A wire network of five cells at flux 3/10 per square

· · 1 · ·
· 2 2 2 3
4 2 2 2 ·
5 2 · · ·

Equal digits mark the unit squares of one cell, and thin wires follow the cells' outlines. With f = 3/10 flux quanta per square, bound the lowest eigenvalue λ of (−i d/ds − a)², where a is the vector potential along a wire and junctions are Kirchhoff. In a superconductor, λ sets the Little–Parks shift of Tc.

Bounds are rounded outwards (lower ones down, upper ones up). Percentages come from the printed bounds.

From the picture's lower left corner, the junctions are at A(2, 3), B(3, 3), C(4, 3), D(1, 2), E(4, 2), F(0, 1), G(1, 1), H(1, 0). A ring of length P whose flux is δ from an integer costs at least (2πδ/P)². Share out each wire's kinetic energy among rings:

cells enclosed | wires | P | flux | level | share | share×level ≥
1 | AB AB′ | 4 | 3/10 | 9π²/400 | 1/4 | 0.0555
3 | CE CE′ | 4 | 3/10 | 9π²/400 | 1/4 | 0.0555
4 | DF DG FG | 4 | 3/10 | 9π²/400 | 1/4 | 0.0555
5 | FG FH GH | 4 | 3/10 | 9π²/400 | 1/4 | 0.0555
1, 2 | AB′ AD BC CE DG EH GH | 14 | 12/5 | 4π²/1225 | 1/4 | 0.0080
2, 3 | AB AD BC CE′ DG EH GH | 14 | 12/5 | 4π²/1225 | 1/4 | 0.0080
2, 4 | AB AD BC CE DF EH FG GH | 14 | 12/5 | 4π²/1225 | 1/4 | 0.0080
2, 5 | AB AD BC CE DG EH FG FH | 14 | 12/5 | 4π²/1225 | 1/4 | 0.0080

No wire's shares may exceed 1 in all, and each wire collects share×level from every ring through it. The phase θ is for later.

wire | cells beside it | ℓ | θ = 2πf∫x dy | share used | cost per probability
AB | 1, 2 | 1 | 0 | 1 | 0.0555 + 0.0080 + 0.0080 + 0.0080 = 0.0795
AB′ | 1 | 3 | −3π/5 | 1/2 | 0.0555 + 0.0080 = 0.0635
AD | 2 | 2 | −3π/5 | 1 | 0.0080 + 0.0080 + 0.0080 + 0.0080 = 0.0320
BC | 2 | 1 | 0 | 1 | 0.0080 + 0.0080 + 0.0080 + 0.0080 = 0.0320
CE | 2, 3 | 1 | −12π/5 | 1 | 0.0555 + 0.0080 + 0.0080 + 0.0080 = 0.0795
CE′ | 3 | 3 | −3π | 1/2 | 0.0555 + 0.0080 = 0.0635
DF | 4 | 2 | 0 | 1/2 | 0.0555 + 0.0080 = 0.0635
DG | 2, 4 | 1 | −3π/5 | 1 | 0.0555 + 0.0080 + 0.0080 + 0.0080 = 0.0795
EH | 2 | 5 | −18π/5 | 1 | 0.0080 + 0.0080 + 0.0080 + 0.0080 = 0.0320
FG | 4, 5 | 1 | 0 | 1 | 0.0555 + 0.0555 + 0.0080 + 0.0080 = 0.1270
FH | 5 | 2 | 0 | 1/2 | 0.0555 + 0.0080 = 0.0635
GH | 2, 5 | 1 | −3π/5 | 1 | 0.0555 + 0.0080 + 0.0080 + 0.0080 = 0.0795

The cheapest wire bounds the whole, so λ ≥ 0.0320, set by AD, BC and EH. From above, London's trial state has constant modulus. If its phase winds (0, 2, 0, 0, 0) times around the cells, its loop currents 2πj obey Kirchhoff's equations, with lengths as resistances and winding − flux as the source:

4j₁ − j₂ = −3/10
−j₁ + 12j₂ − j₃ − j₄ − j₅ = 2 − 21/10
−j₂ + 4j₃ = −3/10
−j₂ + 4j₄ − j₅ = −3/10
−j₂ − j₄ + 4j₅ = −3/10

Thus j ≈ (−0.0854, −0.0415, −0.0854, −0.1138, −0.1138), and Σj×(right side) ≈ 0.1237. Times 4π², over the total length 23, this gives λ ≤ 0.2124. The windings (0, 3, 0, 0, 0) give the next-lowest value, 0.2282.

Solving on each wire gives an exact count. The levels below k² number Σ⌊kℓ/π⌋ plus the negative pivots of the Hermitian matrix with diagonal Σ cot kℓ and off-diagonals −Σexp(iθ)/sin kℓ.

Here every kℓ is below π, so only the pivots count.

k | pivots, A to H | count
0.379 | 4.03, 3.83, 3.58, 3.75, 0.711, 4.01, 3.75, 0.0021 | 0
0.3791 | 4.03, 3.83, 3.58, 3.75, 0.709, 4.01, 3.75, −0.0035 | 1

The count gives 0.143641 ≤ λ ≤ 0.143717. The rings reach 22% of that upper bound, and London's exceeds it by 48%.

The three methods at this and other fields:

flux f | rings' bound, best shares | λ | London's bound | windings
1/20 | 0.0196 | 0.0305 to 0.0306 | 0.0315 | (0, 0, 0, 0, 0)
1/10 | 0.0129 | 0.0249 to 0.0250 | 0.0254 | (0, 1, 0, 0, 0)
1/5 | 0.0333 | 0.0913 to 0.0914 | 0.102 | (0, 2, 0, 0, 0)
3/10 | 0.0322 | 0.143641 to 0.143717 | 0.213 | (0, 2, 0, 0, 0)
2/5 | 0.0316 | 0.172 to 0.173 | 0.322 | (0, 3, 0, 0, 1)
1/2 | 0.0647 | 0.185 to 0.186 | 0.397 | (0, 4, 0, 0, 1)